Quantum Max Cut on a graph with 7 vertices and 12 edges

On 7 qubits, hᵢⱼ = (1 − SWAPᵢⱼ)/2 projects on a singlet. Bound the top eigenvalue λ of Σ hᵢⱼ over the 12 edges 1–2, 1–5, 1–6, 2–3, 2–7, 3–4, 3–6, 3–7, 4–5, 4–7, 5–6, 6–7.

Bounds are rounded outwards (lower ones down, upper ones up). Percentages come from the printed bounds, and the share of λ that the matching achieves is rounded down.

Any state's score bounds λ from below. A maximum cut, {1,3,5,7} | {2,4,6}, misses 1–5, 3–7, and scores 10/2 as a product state. Singlets on the matching 1–6, 2–7, 3–4 leave 1/4 on the other edges, and score 3 + 9/4 = 5.25.

From above, a star of d edges has Σh ≤ (d+1)/2, so the positive parts of 2⟨h⟩ − 1 form a fractional matching. Its dual, yᵢ + yⱼ ≥ 1 with y = 1/2 on every vertex, gives λ ≤ (12 + 3.5)/2 = 7.75.

Squares of Hermitian operators are nonnegative, and expand by h² = h and {hᵢⱼ, hᵢₖ} = (hᵢⱼ + hᵢₖ − hⱼₖ)/2. Images are under the 4 symmetries generated by (3 7) and (1 5)(2 4).
  (2 − (h₁₂ + h₂₃ + h₂₇))² = 4 − 2(h₁₂ + h₂₃ + h₂₇) − 0.5(h₁₃ + h₁₇ + h₃₇), weight 3, 2 images
  (3 − 2(h₁₅ + h₁₆ + h₅₆))² = 9 − 6(h₁₅ + h₁₆ + h₅₆), weight 1
  (3 − 2(h₃₆ + h₃₇ + h₆₇))² = 9 − 6(h₃₆ + h₃₇ + h₆₇), weight 1
The weighted sum is ≥ 0, with constant 2×3×4 + 9 + 9 = 42. Dropping non-edges, each coefficient of −h should reach 6:
  1–2, 4–5: 3×2 = 6
  1–5: 6
  1–6, 5–6: 6
  2–3, 2–7, 3–4, 4–7: 3×2 = 6
  3–6, 6–7: 6
  3–7: 2×3×0.5 + 6 = 9
So λ ≤ 42/6 = 7.

Diagonalization certifies 6.47575 ≤ λ ≤ 6.47576. Measured from the lower end, the stars are 20% off and these squares 8.1%. At level k of a hierarchy, a semidefinite program finds the best sum of squares of degree-k polynomials in Paulis or swaps:
  Pauli level 1 (10 moments): λ ≤ 9.0387, 40% off
  swap level 1 (47 moments): λ ≤ 6.5740, 1.5% off
  Pauli level 2 (47 moments): λ ≤ 6.5022, 0.41% off
  swap level 2 (81 moments, 0.5 s): λ ≤ 6.47576, <0.001% off

Uncertified ⟨h⟩ at swap level 1 (in brackets, the top eigenstate), for one edge of each symmetry class: 0.67 (0.74) on 1–2, 0.34 (0.09) on 1–5, 0.52 (0.60) on 1–6, 0.62 (0.61) on 2–3, 0.63 (0.62) on 3–6, 0.09 (0.00) on 3–7. The relaxation puts 7.704 on the 21 pairs within {1…7}, where a total spin ≥ 1/2 allows (7 − 1)(7 + 3)/8 = 7.5. That constraint alone gives 6.4932, closing 82% of the gap.

Total spin 7/2 scores 0. For each lower total spin S, the top eigenvalue, and its bound from swap level 1 with ⟨hS²⟩ = S(S+1)⟨h⟩ imposed:
  S = 5/2, irrep [6,1], dimension 7 − 1 = 6: x/2 ≈ 3.057, where x³ − 12x² + 44x − 49 = 0; bound 3.058
  S = 3/2, irrep [5,2], dimension 21 − 7 = 14: 5.175; bound 5.202
  S = 1/2, irrep [4,3], dimension 35 − 21 = 14: 6.476; bound 6.489
Only S = 1/2 has a bound reaching λ.

By the printed squares alone, the matching achieves 5.25/7 ≥ 75.0% of λ.